Seven quantum particles joined as a network of 8 bonds: bounds from springs

Seven distinguishable particles of mass 1 move in the three-dimensional continuum at zero total momentum. They are bonded along 12, 15, 23, 25, 36, 47, 56, 67, and H = Σpᵢ²/2mᵢ + Σ_bonds v(r), with ħ = 1. Bound the ground-state energy E for v = −1/r and v = r.

Bounds are rounded outwards (lower ones down, upper ones up), and the constants in their formulas in the safe direction. Percentages come from the printed numbers.

If the kinetic energy is at least Σap², with each p conjugate to its bond, then E is at least the sum of the lowest levels e(a) of ap² + v. The naive split divides each particle's 1/2m equally among its bonds. Any springs kr²/2 on the bonds give a split that wastes nothing: if their ground state has ⟨r²⟩ = (3/2)D on a bond, then a = kD²/2 and p = Σₗ⟨rₗ·r⟩pₗ/⟨r²⟩ (optimized Hall–Post). In the tables D, a and e are rounded down in turn, and sums count each bond of a row. For k = 1 the normal modes' z = ω² solve z⁶ − 16z⁵ + 100z⁴ − 308z³ + 481z² − 344z + 77 = 0, and are 0.389, 1.51, 2.20, 3.23, 3.74, 4.93, so Σω = ΣD ≈ 9.29.
bonds | naive a | D | a
12 | 1/4 + 1/6 = 5/12 | 1.108365 | 0.614236
15 | 1/4 + 1/6 = 5/12 | 1.106281 | 0.611928
23 | 1/6 + 1/4 = 5/12 | 1.160532 | 0.673417
25 | 1/6 + 1/6 = 1/3 | 1.030433 | 0.530896
36 | 1/4 + 1/6 = 5/12 | 1.154886 | 0.666880
47 | 1/2 + 1/4 = 3/4 | 1.355187 | 0.918265
56 | 1/6 + 1/6 = 1/3 | 1.117257 | 0.624131
67 | 1/6 + 1/4 = 5/12 | 1.254689 | 0.787122

For v = −1/r, scaling gives e(a) = −0.25/a. The best springs obey k ∝ 1/D^(3/2), solved by iteration (0.05 s) and rounded.
bond | naive e | e at k = 1 | tuned k | D | a | e
12 | −0.6000 | −0.4071 | 0.87 | 1.1840 | 0.6098 | −0.4100
15 | −0.6000 | −0.4086 | 0.87 | 1.1809 | 0.6066 | −0.4122
23 | −0.6000 | −0.3713 | 0.71 | 1.3541 | 0.6509 | −0.3841
25 | −0.7500 | −0.4710 | 1 | 1.0788 | 0.5819 | −0.4297
36 | −0.6000 | −0.3749 | 0.69 | 1.3824 | 0.6593 | −0.3792
47 | −0.3334 | −0.2723 | 0.28 | 2.5267 | 0.8937 | −0.2798
56 | −0.7500 | −0.4006 | 0.77 | 1.2839 | 0.6346 | −0.3940
67 | −0.6000 | −0.3177 | 0.43 | 1.8914 | 0.7691 | −0.3251
Summing over bonds gives E ≥ −4.8334 (naive), −3.0235 (k = 1) and −3.0141 (tuned k). Parabolas α + 0.0558 kr²/2 that touch v lie above it, so envelope theory gives Σα + (3/2)Σω ≤ −4.0184 + 11.3418 × √0.0558, and E ≤ −1.3392. A Gaussian with variances sD has ⟨H⟩ ≤ 2.8355/s − 5.3861/√s, so E ≤ −2.5577 at s = 1.11. Write it as exp(−ρ²/4s). Any function of this hyperradius ρ sees at most −0.63012∇² − 21.883/ρ in 18 dimensions, the operator that reproduces those terms, so E ≤ −2.6296.
Thus −3.0141 ≤ E ≤ −2.6296. Relative to the best upper bound, the three splits fall short by 84%, 15% and 15%, and the envelope misses by 49%. Tuning the springs closes 2% of the gap left at k = 1.

For v = r, scaling gives e(a) ≥ 2.3381 a^(1/3). The best springs obey k ∝ 1/√D, solved by iteration (0.05 s) and rounded.
bond | naive e | e at k = 1 | tuned k | D | a | e
12 | 1.746 | 1.98750 | 0.96 | 1.129308 | 0.612161 | 1.98526
15 | 1.746 | 1.98501 | 0.96 | 1.126808 | 0.609454 | 1.98233
23 | 1.746 | 2.04938 | 0.93 | 1.198800 | 0.668261 | 2.04414
25 | 1.621 | 1.89321 | 1 | 1.042369 | 0.543266 | 1.90780
36 | 1.746 | 2.04273 | 0.93 | 1.196159 | 0.665320 | 2.04114
47 | 2.124 | 2.27257 | 0.84 | 1.476618 | 0.915768 | 2.27051
56 | 1.621 | 1.99812 | 0.95 | 1.147809 | 0.625796 | 1.99989
67 | 1.746 | 2.15879 | 0.88 | 1.335444 | 0.784700 | 2.15657
Summing over bonds gives E ≥ 14.096 (naive), 16.38731 (k = 1) and 16.38764 (tuned k). Parabolas α + 0.744 kr²/2 that touch v lie above it, so envelope theory gives Σα + (3/2)Σω ≤ 5.789 + 13.413 × √0.744, and E ≤ 17.359. A Gaussian with variances sD has ⟨H⟩ ≤ 3.35308/s + 14.0043 √s, so E ≤ 16.435 at s = 0.612. Functions of its hyperradius see at most −0.745129∇² + 3.34699 ρ in 18 dimensions, so E ≤ 16.425.
Thus 16.38764 ≤ E ≤ 16.425. Relative to the best upper bound, the three splits fall short by 14%, 0.23% and 0.23%, and the envelope misses by 5.7%. Tuning the springs closes under 1% of the gap left at k = 1.